Bounds on Li₃He⁹⁺ (line, R = 1 bohr) carried over from other molecules

Two electrons move in the continuum around fixed nuclei: Li(1), Li(2), Li(3) and He lie on a line in that order, with spacing R, where R = 1. In atomic units Ĥ = h₁ + h₂ + 1/r₁₂, with h = −∇²/2 − 3/r_Li(1) − 3/r_Li(2) − 3/r_Li(3) − 2/r_He. Energies omit the nuclear repulsion, 6/1 + 2·9/1 + 6/2 + 9/2 + 6/3 = 33.5. The point group is C∞v, of whose rotations about the z axis only multiples of 45° are used to sort the states. How well do certified results for other charges and sizes bound the energy E of its lowest singlet and triplet, with no new integral?

Bounds are rounded outwards (lower ones down, upper ones up), with L/κ and its weighted sum rounded down and the cost of missing charge up. Percentages come from the printed numbers.

Let another molecule have the certified lower bound L, and fit on some of these centres when enlarged κ times. Scaling gives κT − ΣZ/r + 1/r₁₂ ≥ L/κ with its charges Z, where T is the kinetic energy. From a library of solved molecules of comparable charge and size, a linear program picks some, with weights w that use no more repulsion than Ĥ has (Σw ≤ 1), and leave a share t = 1 − Σwκ ≥ 0 of T. If charges totalling z are missing once w is rounded down, they and tT are bounded like a hydrogenic atom, which costs z²/t for singlets and 5z²/(8t) for triplets. Then E is at least Σ wL/κ less that cost. Each row names a molecule, its charges and the centres that it is put on, and κ is the first two centres' distance here over that in the molecule (rounded up if irrational).

singlets of diatomics | L | κ | Z at Li(1) | Z at Li(2) | Z at Li(3) | Z at He | L/κ | w
Be₂⁶⁺ (4, 4) on Li(1), Li(2) | −20.757 | 1/1.5 = 2/3 | 4 | 4 | 0 | 0 | −31.136 | 0.125
Be₂⁶⁺ (4, 4) on Li(2), Li(3) | −20.757 | 1/1.5 = 2/3 | 0 | 4 | 4 | 0 | −31.136 | 0.125
Be₂⁶⁺ (4, 4) on Li(2), He | −18.805 | 2/2.5 = 0.8 | 0 | 4 | 0 | 4 | −23.507 | 0.375
F₂¹⁶⁺ (9, 9) on Li(1), Li(3) | −94.620 | 2/1.25 = 1.6 | 9 | 0 | 9 | 0 | −59.138 | 5/18
F₂¹⁶⁺ (9, 9) on Li(2), He | −94.620 | 2/1.25 = 1.6 | 0 | 9 | 0 | 9 | −59.138 | 1/18
weighted sum |  | 1 | 3 | 3 | 3 | 2 | −36.3118 | 23/24

No charge is missing, so E ≥ −36.3118.

singlets of up to three centres | L | κ | Z at Li(1) | Z at Li(2) | Z at Li(3) | Z at He | L/κ | w
Li₂He⁶⁺ (3, 2, 3) on Li(1), Li(2), He | −13.951 | 1/1 = 1 | 3 | 2 | 0 | 3 | −13.951 | 0.23
Li₂He⁶⁺ (3, 2, 3) on He, Li(3), Li(1) | −13.951 | 1/1 = 1 | 3 | 0 | 2 | 3 | −13.951 | 0.153
Li₃⁷⁺ (3, 3, 3) on Li(1), Li(2), Li(3) | −15.872 | 1/1.5 = 2/3 | 3 | 3 | 3 | 0 | −23.808 | 0.115
Be₂Li⁹⁺ (4, 3, 4) on Li(1), Li(2), Li(3) | −29.642 | 1/0.8 = 1.25 | 4 | 3 | 4 | 0 | −23.714 | 0.153
B₃¹³⁺ (5, 5, 5) on Li(1), Li(2), Li(3) | −42.865 | 1/1 = 1 | 5 | 5 | 5 | 0 | −42.865 | 0.176
B₃¹³⁺ (5, 5, 5) on Li(2), Li(3), He | −42.865 | 1/1 = 1 | 0 | 5 | 5 | 5 | −42.865 | 0.169
weighted sum |  | 11951/12000 | 2.986 | 2.989 | 2.988 | 1.994 | −26.4979 | 0.996

With z = 0.014 + 0.011 + 0.012 + 0.006 and t = 49/12000, E ≥ −26.4979 − 0.4529 = −26.9508.

singlets of up to four centres | L | κ | Z at Li(1) | Z at Li(2) | Z at Li(3) | Z at He | L/κ | w
He₄⁶⁺ (2, 2, 2, 2) on Li(1), Li(2), Li(3), He | −11.677 | 1/1.25 = 0.8 | 2 | 2 | 2 | 2 | −14.597 | 5/24
He₄⁶⁺ (2, 2, 2, 2) on Li(1), Li(2), Li(3), He | −8.660 | 1/2 = 0.5 | 2 | 2 | 2 | 2 | −17.320 | 1/24
Li₃H⁸⁺ (3, 3, 3, 1) on Li(1), Li(2), Li(3), He | −21.172 | 1/1 = 1 | 3 | 3 | 3 | 1 | −21.172 | 0.5
Be₄¹⁴⁺ (4, 4, 4, 4) on Li(1), Li(2), Li(3), He | −41.178 | 1/0.8 = 1.25 | 4 | 4 | 4 | 4 | −32.943 | 0.25
weighted sum |  | 1 | 3 | 3 | 3 | 2 | −22.5845 | 1

No charge is missing, so E ≥ −22.5845. From above, the library's best singlet trial function for this shape, that of Li₃H⁸⁺ (3, 3, 3, 1) on Li(1), Li(2), Li(3), He, with κ = 1, has T ≤ 8.064, 1/r₁₂ ≤ 1.301 and Σ1/r ≥ 2.262 at Li(1), 4.573 at Li(2), 2.950 at Li(3) and 1.175 at He, so E ≤ 8.064 + (1.301 − 3·2.262 − 3·4.573 − 3·2.950 − 2·1.175) ≤ −22.340.

triplets of diatomics | L | κ | Z at Li(1) | Z at Li(2) | Z at Li(3) | Z at He | L/κ | w
Be₂⁶⁺ (4, 4) on Li(1), Li(2) | −20.686 | 1/1.5 = 2/3 | 4 | 4 | 0 | 0 | −31.029 | 0.05
Be₂⁶⁺ (4, 4) on Li(2), Li(3) | −20.686 | 1/1.5 = 2/3 | 0 | 4 | 4 | 0 | −31.029 | 0.05
BLi⁶⁺ (5, 3) on Li(2), He | −19.815 | 2/2.5 = 0.8 | 0 | 5 | 0 | 3 | −24.769 | 0.3
F₂¹⁶⁺ (9, 9) on Li(1), Li(3) | −94.619 | 2/1.25 = 1.6 | 9 | 0 | 9 | 0 | −59.137 | 0.311
F₂¹⁶⁺ (9, 9) on Li(2), He | −94.619 | 2/1.25 = 1.6 | 0 | 9 | 0 | 9 | −59.137 | 0.122
weighted sum |  | 1874/1875 | 2.999 | 2.998 | 2.999 | 1.998 | −36.1400 | 0.833

With z = 0.001 + 0.002 + 0.001 + 0.002 and t = 1/1875, E ≥ −36.1400 − 0.0422 = −36.1822.

triplets of up to three centres | L | κ | Z at Li(1) | Z at Li(2) | Z at Li(3) | Z at He | L/κ | w
Li₂He⁶⁺ (3, 2, 3) on Li(1), Li(2), He | −13.885 | 1/1 = 1 | 3 | 2 | 0 | 3 | −13.885 | 0.2
Li₂He⁶⁺ (3, 2, 3) on He, Li(3), Li(1) | −13.885 | 1/1 = 1 | 3 | 0 | 2 | 3 | −13.885 | 0.2
Li₃⁷⁺ (3, 3, 3) on Li(1), Li(2), Li(3) | −15.531 | 1/1.5 = 2/3 | 3 | 3 | 3 | 0 | −23.297 | 0.12
Be₃¹⁰⁺ (4, 4, 4) on Li(1), Li(2), Li(3) | −32.951 | 1/0.8 = 1.25 | 4 | 4 | 4 | 0 | −26.361 | 0.16
B₃¹³⁺ (5, 5, 5) on Li(1), Li(2), Li(3) | −41.816 | 1/1 = 1 | 5 | 5 | 5 | 0 | −41.816 | 0.16
B₃¹³⁺ (5, 5, 5) on Li(2), Li(3), He | −41.816 | 1/1 = 1 | 0 | 5 | 5 | 5 | −41.816 | 0.16
weighted sum |  | 1 | 3 | 3 | 3 | 2 | −25.9486 | 1

No charge is missing, so E ≥ −25.9486.

triplets of up to four centres | L | κ | Z at Li(1) | Z at Li(2) | Z at Li(3) | Z at He | L/κ | w
He₃H⁵⁺ (2, 2, 2, 1) on Li(1), Li(2), Li(3), He | −10.045 | 1/1.25 = 0.8 | 2 | 2 | 2 | 1 | −12.557 | 5/19
He₄⁶⁺ (2, 2, 2, 2) on Li(1), Li(2), Li(3), He | −8.578 | 1/2 = 0.5 | 2 | 2 | 2 | 2 | −17.156 | 1/19
Li₃H⁸⁺ (3, 3, 3, 1) on Li(1), Li(2), Li(3), He | −20.186 | 1/1 = 1 | 3 | 3 | 3 | 1 | −20.186 | 7/19
Be₄¹⁴⁺ (4, 4, 4, 4) on Li(1), Li(2), Li(3), He | −39.963 | 1/0.8 = 1.25 | 4 | 4 | 4 | 4 | −31.971 | 6/19
weighted sum |  | 1 | 3 | 3 | 3 | 2 | −21.7405 | 1

No charge is missing, so E ≥ −21.7405. From above, the library's best triplet trial function for this shape, that of Li₃H⁸⁺ (3, 3, 3, 1) on Li(1), Li(2), Li(3), He, with κ = 1, has T ≤ 9.389, 1/r₁₂ ≤ 0.796 and Σ1/r ≥ 2.653 at Li(1), 3.556 at Li(2), 3.481 at Li(3) and 1.295 at He, so E ≤ 9.389 + (0.796 − 3·2.653 − 3·3.556 − 3·3.481 − 2·1.295) ≤ −21.475.

Solving this system directly shows the losses. In brackets is each bound's distance from the direct upper bound, relative to the ionization energy (the ion's ground energy, from a separate trial function, less this level's upper bound: −11.904 + 22.411 = 10.507 for ¹Σ⁺, −11.904 + 21.550 = 9.646 for ³Σ⁺):

spin | direct enclosure | direct, without electron repulsion | carried lower bounds | carried upper bound
singlet | [−22.411956, −22.411001] | −23.818 (13%) | −36.3118 (132%), −26.9508 (43%), −22.5845 (1.7%) | −22.340 (0.68%)
triplet | [−21.551498, −21.550721] | −22.382 (8.6%) | −36.1822 (152%), −25.9486 (46%), −21.7405 (2.0%) | −21.475 (0.78%)

The carried bounds alone put the triplet at least 0.5995 above the singlet.